Bounding H² instead of H: seven Pauli strings on two qubits

Each site has a spin ½ with Pauli matrices X, Y, Z, and a string is a product of these. Enclose the lowest eigenvalue E₀ of
  (a) H = −X₁ − 2Y₂ + 2X₁X₂ − Z₁X₂ + X₁Z₂ − 2Z₁Z₂ − 2Y₁Z₂
  (b) H = X₁ + Y₂ − X₁X₂ + 2Z₁X₂ − 2X₁Z₂ − Z₁Z₂ + 2Y₁Z₂
  (c) H = −X₁ + Y₂ + X₁X₂ − Z₁X₂ + X₁Z₂ − Z₁Z₂ − Y₁Z₂
  (d) H = X₁ − Y₂ + 3X₁X₂ − 2Z₁X₂ − 3X₁Z₂ − 2Z₁Z₂ − 3Y₁Z₂

Bounds are rounded outwards (lower ones down, upper ones up). Percentages come from the rounded numbers as printed.

(a) A sum Σ aP of mutually anticommuting strings squares to Σ a², so it is at least −√(Σ a²). Splitting the terms into such groups,
  2X₁X₂ − Z₁X₂ ≥ −√(4 + 1) = −√5
  X₁Z₂ − 2Z₁Z₂ − 2Y₁Z₂ − 2Y₂ ≥ −√(1 + 4 + 4 + 4) = −√13
  −X₁ ≥ −1
and E₀ ≥ −1 − √5 − √13 ≥ −6.8417.

In H², only commuting pairs leave cross terms:
  2(−X₁)(−2Y₂) = 4X₁Y₂
  2(−X₁)(2X₁X₂) = −4X₂
  2(−X₁)(X₁Z₂) = −2Z₂
  2(2X₁X₂)(−2Z₁Z₂) = 8Y₁Y₂
  2(2X₁X₂)(−2Y₁Z₂) = −8Z₁Y₂
  2(−Z₁X₂)(X₁Z₂) = −2Y₁Y₂
  2(−Z₁X₂)(−2Y₁Z₂) = −4X₁Y₂
So H² = 19 − 4X₂ − 2Z₂ + 6Y₁Y₂ − 8Z₁Y₂.

Grouping again,
  −4X₂ − 2Z₂ − 8Z₁Y₂ + 6Y₁Y₂ ≤ √(16 + 4 + 64 + 36) = 2√30
Thus H² ≤ 19 + 2√30 and E₀ ≥ −5.4731.

For an upper bound, take the state (unnormalized, with Z = 1 on ↑):
  3|↑↑⟩ + (−1 − i)|↑↓⟩ + (1 + 2i)|↓↑⟩ − 4|↓↓⟩ on sites 1 and 2, with ⟨X₁⟩ = 7/16, ⟨Y₂⟩ = 5/16, ⟨X₁X₂⟩ = −15/16, ⟨X₁Z₂⟩ = −1/16, ⟨Y₁Z₂⟩ = 5/8, ⟨Z₁X₂⟩ = 1/16, ⟨Z₁Z₂⟩ = 9/16
This gives ⟨H⟩ = −7/16 − 2·(5/16) + 2·(−15/16) − 1/16 − 1/16 − 2·(9/16) − 2·(5/8) = −87/16 = −5.4375.

Hence −5.4731 ≤ E₀ ≤ −5.4375, a gap of 0.65% of the trial energy's depth below the spectrum's mean (at 0). Numerically (uncertified) E₀ ≈ −5.47307, so the upper bound has over 99% of the slack.

(b) Grouping the terms,
  −X₁X₂ + 2Z₁X₂ ≥ −√(1 + 4) = −√5
  −2X₁Z₂ − Z₁Z₂ + 2Y₁Z₂ + Y₂ ≥ −√(4 + 1 + 4 + 1) = −√10
  X₁ ≥ −1
and E₀ ≥ −1 − √5 − √10 ≥ −6.3984.

The cross terms are
  2(X₁)(Y₂) = 2X₁Y₂
  2(X₁)(−X₁X₂) = −2X₂
  2(X₁)(−2X₁Z₂) = −4Z₂
  2(−X₁X₂)(−Z₁Z₂) = −2Y₁Y₂
  2(−X₁X₂)(2Y₁Z₂) = −4Z₁Y₂
  2(2Z₁X₂)(−2X₁Z₂) = −8Y₁Y₂
  2(2Z₁X₂)(2Y₁Z₂) = −8X₁Y₂
So H² = 16 − 6X₁Y₂ − 2X₂ − 4Z₂ − 10Y₁Y₂ − 4Z₁Y₂.

Grouping again,
  −2X₂ − 4Z₂ − 6X₁Y₂ − 4Z₁Y₂ − 10Y₁Y₂ ≤ √(4 + 16 + 36 + 16 + 100) = 2√43
Thus H² ≤ 16 + 2√43 and E₀ ≥ −5.3959.

For an upper bound, take the state:
  (5 + 2i)|↑↑⟩ + (−4 − 4i)|↑↓⟩ + (3 − i)|↓↑⟩ + 7|↓↓⟩ on sites 1 and 2, with ⟨X₁⟩ = −1/4, ⟨Y₂⟩ = −1/12, ⟨X₁X₂⟩ = 9/20, ⟨X₁Z₂⟩ = 41/60, ⟨Y₁Z₂⟩ = −13/20, ⟨Z₁X₂⟩ = −49/60, ⟨Z₁Z₂⟩ = 3/10
This gives ⟨H⟩ = −1/4 − 1/12 − 9/20 + 2·(−49/60) − 2·(41/60) − 3/10 + 2·(−13/20) = −323/60 ≤ −5.3833.

Hence −5.3959 ≤ E₀ ≤ −5.3833, a gap of 0.23% of the trial energy's depth below the spectrum's mean (at 0). Numerically E₀ ≈ −5.3958, so the upper bound has over 99% of the slack.

(c) Grouping the terms,
  X₁X₂ − Z₁X₂ ≥ −√(1 + 1) = −√2
  X₁Z₂ − Z₁Z₂ − Y₁Z₂ + Y₂ ≥ −√(1 + 1 + 1 + 1) = −2
  −X₁ ≥ −1
and E₀ ≥ −3 − √2 ≥ −4.4143.

The cross terms are
  2(−X₁)(Y₂) = −2X₁Y₂
  2(−X₁)(X₁X₂) = −2X₂
  2(−X₁)(X₁Z₂) = −2Z₂
  2(X₁X₂)(−Z₁Z₂) = 2Y₁Y₂
  2(X₁X₂)(−Y₁Z₂) = −2Z₁Y₂
  2(−Z₁X₂)(X₁Z₂) = −2Y₁Y₂
  2(−Z₁X₂)(−Y₁Z₂) = −2X₁Y₂
So H² = 7 − 4X₁Y₂ − 2X₂ − 2Z₂ − 2Z₁Y₂.

Grouping again,
  −2X₂ − 2Z₂ − 4X₁Y₂ − 2Z₁Y₂ ≤ √(4 + 4 + 16 + 4) = 2√7
Thus H² ≤ 7 + 2√7 and E₀ ≥ −3.506.

For an upper bound, take the state:
  (2 − 4i)|↑↑⟩ + (−4 − 3i)|↑↓⟩ + 3|↓↑⟩ − 7|↓↓⟩ on sites 1 and 2, with ⟨X₁⟩ = 68/103, ⟨Y₂⟩ = ⟨X₁Z₂⟩ = −44/103, ⟨X₁X₂⟩ = −52/103, ⟨Y₁Z₂⟩ = 66/103, ⟨Z₁X₂⟩ = 50/103, ⟨Z₁Z₂⟩ = 35/103
This gives ⟨H⟩ = −68/103 − 44/103 − 52/103 − 50/103 − 44/103 − 35/103 − 66/103 = −359/103 ≤ −3.4854.

Hence −3.506 ≤ E₀ ≤ −3.4854, a gap of 0.59% of the trial energy's depth below the spectrum's mean (at 0). Numerically E₀ ≈ −3.5059, so the upper bound has over 99% of the slack.

(d) Grouping the terms,
  3X₁X₂ − 2Z₁X₂ ≥ −√(9 + 4) = −√13
  −3X₁Z₂ − 2Z₁Z₂ − 3Y₁Z₂ − Y₂ ≥ −√(9 + 4 + 9 + 1) = −√23
  X₁ ≥ −1
and E₀ ≥ −1 − √13 − √23 ≥ −9.4014.

The cross terms are
  2(X₁)(−Y₂) = −2X₁Y₂
  2(X₁)(3X₁X₂) = 6X₂
  2(X₁)(−3X₁Z₂) = −6Z₂
  2(3X₁X₂)(−2Z₁Z₂) = 12Y₁Y₂
  2(3X₁X₂)(−3Y₁Z₂) = −18Z₁Y₂
  2(−2Z₁X₂)(−3X₁Z₂) = 12Y₁Y₂
  2(−2Z₁X₂)(−3Y₁Z₂) = −12X₁Y₂
So H² = 37 − 14X₁Y₂ + 6X₂ − 6Z₂ + 24Y₁Y₂ − 18Z₁Y₂.

Grouping again,
  6X₂ − 6Z₂ − 14X₁Y₂ − 18Z₁Y₂ + 24Y₁Y₂ ≤ √(36 + 36 + 196 + 324 + 576) = 4√73
Thus H² ≤ 37 + 4√73 and E₀ ≥ −8.4366.

For an upper bound, take the state:
  (6 − i)|↑↑⟩ + (3 − 3i)|↑↓⟩ + (2 + 3i)|↓↑⟩ − 7|↓↓⟩ on sites 1 and 2, with ⟨X₁⟩ = −8/39, ⟨Y₂⟩ = 4/39, ⟨X₁X₂⟩ = −10/13, ⟨X₁Z₂⟩ = 20/39, ⟨Y₁Z₂⟩ = 82/117, ⟨Z₁X₂⟩ = 70/117, ⟨Z₁Z₂⟩ = 55/117
This gives ⟨H⟩ = −8/39 − 4/39 + 3·(−10/13) − 2·(70/117) − 3·(20/39) − 2·(55/117) − 3·(82/117) = −982/117 ≤ −8.3931.

Hence −8.4366 ≤ E₀ ≤ −8.3931, a gap of 0.52% of the trial energy's depth below the spectrum's mean (at 0). Numerically E₀ ≈ −8.43659, so the upper bound has over 99% of the slack.